Magnetization curves of an Ising model on the square bilayer, with J₁, J₁′, J₂ and J₂′

The infinite square bilayer consists of the integer points (x, y, z) with z = 0 or 1, with metric R² = x² + y² + z². Each site has a spin σ = ±1, and H = Σ J σᵢσⱼ, counting each pair once, with couplings labelled by symmetry class.

class | R² | example | pairs per site
1 | 1 | (0,0,0) to (1,0,0), Δz = 0 | 2
1′ | 1 | (0,0,0) to (0,0,1), Δz = ±1 | 1/2
2 | 2 | (0,0,0) to (1,0,1), Δz = ±1 | 2
2′ | 2 | (0,0,0) to (1,1,0), Δz = 0 | 2

Bound the least energy per site E₀ at each magnetization M from 0 to 1, for (J₁, J₁′, J₂, J₂′) = (10, 5, 3, 3), (5, 1, −3, 3), (4, −2, 3, 2), (6, 6, 2, −3) and (−10, 9, 9, 10).

With spatial averages M = ⟨σ⟩ and C = ⟨σᵢσⱼ⟩, the energy per site is E = 2J₁C₁ + (1/2)J₁′C₁′ + 2J₂C₂ + 2J₂′C₂′. An inequality that holds in every state of a small cluster can be averaged over all the cluster's symmetry images. That makes it a linear constraint on these moments in any configuration, periodic or not. Below, a, b, c, … are the values on a cluster's sites, in order, and brackets give the classes of their pairs. Coexisting domains of two structures attain the chord between their points (M, E). Kanamori's method proves a chord to be E₀ by writing E minus the chord as a sum of nonnegative terms.

For (10, 5, 3, 3), E = 20C₁ + (5/2)C₁′ + 6C₂ + 6C₂′. A search of periodic cells suggests these structures, with moments (M, C₁, C₁′, C₂, C₂′):
I: σ = −1 only where x + y ≡ 0 mod 2 (4-site cell); (0, −1, 1, −1, 1); E = −35/2
II: σ = −1 only at (0,0,0), (1,1,1), with periods (2,0,0), (0,2,0) (8-site cell); (1/2, 0, 0, 0, 0); E = 0
III: σ = +1 everywhere; (1, 1, 1, 1, 1); E = 69/2

On the pair a (0,0,0), b (1,0,1) [in class 2], L₁ = ⟨(1−a)(1−b)⟩ = 1 − 2M + C₂ ≥ 0.
On (0,0,0), (1,0,0) [in class 1], L₂ = ⟨(1−a)(1−b)⟩ = 1 − 2M + C₁ ≥ 0.
On the square a (0,0,0), b (1,0,0), c (0,0,1), d (1,0,1) [ab, cd in class 1; ac, bd in 1′; ad, bc in 2], ⟨(a+b+c+d−1)²⟩ = 5 − 8M + 4C₁ + 4C₁′ + 4C₂ ≥ 1, as the sum is odd, so L₃ = 1 − 2M + C₁ + C₁′ + C₂ ≥ 0.
On the square a (0,0,0), b (1,0,0), c (0,1,0), d (1,1,0) [ab, ac, bd, cd in 1; ad, bc in 2′], ⟨(a+b+c+d−1)²⟩ = 5 − 8M + 8C₁ + 4C₂′ ≥ 1, so L₄ = 1 − 2M + 2C₁ + C₂′ ≥ 0.
Chord I–II is exact, as E − (35M − 35/2) = (7/2)L₁ + (11/2)L₂ + (5/2)L₃ + 6L₄ ≥ 0.
On (0,0,0), (1,1,0) [in class 2′], L₅ = ⟨(1−a)(1−b)⟩ = 1 − 2M + C₂′ ≥ 0.
On (0,0,0), (0,0,1) [in class 1′], L₆ = ⟨(1−a)(1−b)⟩ = 1 − 2M + C₁′ ≥ 0.
Chord II–III is exact, as E − (69M − 69/2) = 6L₁ + 20L₂ + 6L₅ + (5/2)L₆ ≥ 0.

So in a field, with energy E − hM, M = 0 for 0 < h < 35, M = 1/2 for 35 < h < 69 and M = 1 for h > 69. A linear program at fixed M also bounds E₀, starting from the range that the one-site moment leaves each term alone (Fréchet's inequalities). The table gives its bound at the M of I and II as larger clusters are admitted, and the worst gap there, relative to the 35/2 by which I beats a random arrangement with the same M, which has E = 0.

M | 0 | 1/2 | gap
each term alone (Fréchet) | −69/2 | 0 | 97%
plus L on ≤ 4 sites | −35/2 | 0 | 0

For (5, 1, −3, 3), E = 10C₁ + (1/2)C₁′ − 6C₂ + 6C₂′. The candidates are:
IV: σ = −1 only where x + y + z ≡ 0 mod 2 (4-site cell); (0, −1, −1, 1, 1); E = −21/2
V: σ = −1 only at (0,0,0), (1,0,1), with periods (2,0,0), (0,2,0) (8-site cell); (1/2, 0, 0, 1/2, 0); E = −3
III: M = 1, E = 21/2

On (1,0,0), (0,1,0), (0,0,1) [ac, bc in 2; ab in 2′], (a+b−c)² ≥ 1 gives L₇ = 1 − 2C₂ + C₂′ ≥ 0.
Chord IV–V is exact, as E − (15M − 21/2) = 4L₂ + 3L₄ + (1/2)L₆ + 3L₇ ≥ 0.
Chord V–III is exact, as E − (27M − 33/2) = 10L₂ + 3L₅ + (1/2)L₆ + 3L₇ ≥ 0.
So M = 0 for 0 < h < 15, M = 1/2 for 15 < h < 27 and M = 1 for h > 27. At M = 0 the linear program's bound, with Fréchet's inequalities always kept, drops from −21/2 to −16 without L₄ and −25/2 without L₇. No other single L matters there.

For (4, −2, 3, 2), E = 8C₁ − C₁′ + 6C₂ + 4C₂′. The candidates are:
I: M = 0, E = −11
VI: σ = −1 only at (0,0,0), (0,0,1), with periods (2,0,0), (0,2,0) (8-site cell); (1/2, 0, 1, 0, 0); E = −1
III: M = 1, E = 17

Chord I–VI is exact, as E − (20M − 11) = 6L₁ + 4L₄ + (1 − C₁′) ≥ 0.
Chord VI–III is exact, as E − (36M − 19) = 6L₁ + 8L₂ + 4L₅ + (1 − C₁′) ≥ 0.
So M = 0 for 0 < h < 20, M = 1/2 for 20 < h < 36 and M = 1 for h > 36. At M = 0 the linear program's bound drops from −11 to −19 without L₄. No other single L matters there.

For (6, 6, 2, −3), E = 12C₁ + 3C₁′ + 4C₂ − 6C₂′. The candidates are:
I: M = 0, E = −19
VII: σ = −1 only at (0,0,0), with periods (1,1,0), (1,−1,0) (4-site cell); (1/2, 0, 0, 0, 1); E = −6
III: M = 1, E = 13

Chord I–VII is exact, as E − (26M − 19) = L₁ + 9L₂ + 3L₃ + 6(1 − C₂′) ≥ 0.
Chord VII–III is exact, as E − (38M − 25) = 4L₁ + 12L₂ + 3L₆ + 6(1 − C₂′) ≥ 0.
So M = 0 for 0 < h < 26, M = 1/2 for 26 < h < 38 and M = 1 for h > 38. At M = 0 the linear program's bound drops from −19 to −25 without L₃. No other single L matters there.

For (−10, 9, 9, 10), E = −20C₁ + (9/2)C₁′ + 18C₂ + 20C₂′. The candidates are:
VIII: σ = −1 only where y + z ≡ 0 mod 2 (4-site cell); (0, 0, −1, 0, −1); E = −49/2
IX: σ = −1 only at (0,0,1), with periods (1,0,0), (0,2,0) (4-site cell); (1/2, 1/2, 0, 0, 0); E = −10
III: M = 1, E = 45/2

On (0,0,0), (1,0,0), (0,1,0) [ab, ac in 1; bc in 2′], (b+c−a)² ≥ 1 gives L₈ = 1 − 2C₁ + C₂′ ≥ 0.
On the regular tetrahedron a (0,0,0), b (1,1,0), c (1,0,1), d (0,1,1) [ac, ad, bc, bd in 2; ab, cd in 2′], ⟨(a+b+c+d−1)²⟩ = 5 − 8M + 8C₂ + 4C₂′ ≥ 1, so L₉ = 1 − 2M + 2C₂ + C₂′ ≥ 0.
Chord VIII–IX is exact, as E − (29M − 49/2) = L₅ + (9/2)L₆ + 10L₈ + 9L₉ ≥ 0.
Chord IX–III is exact, as E − (65M − 85/2) = 18L₁ + 10L₅ + (9/2)L₆ + 10L₈ ≥ 0.
So M = 0 for 0 < h < 29, M = 1/2 for 29 < h < 65 and M = 1 for h > 65. At M = 0 the linear program's bound drops from −49/2 to −89/2 without L₈ and −38 without L₉. No other single L matters there.

The searches whose results were kept took under 0.01 s, with candidate clusters and inequalities already listed.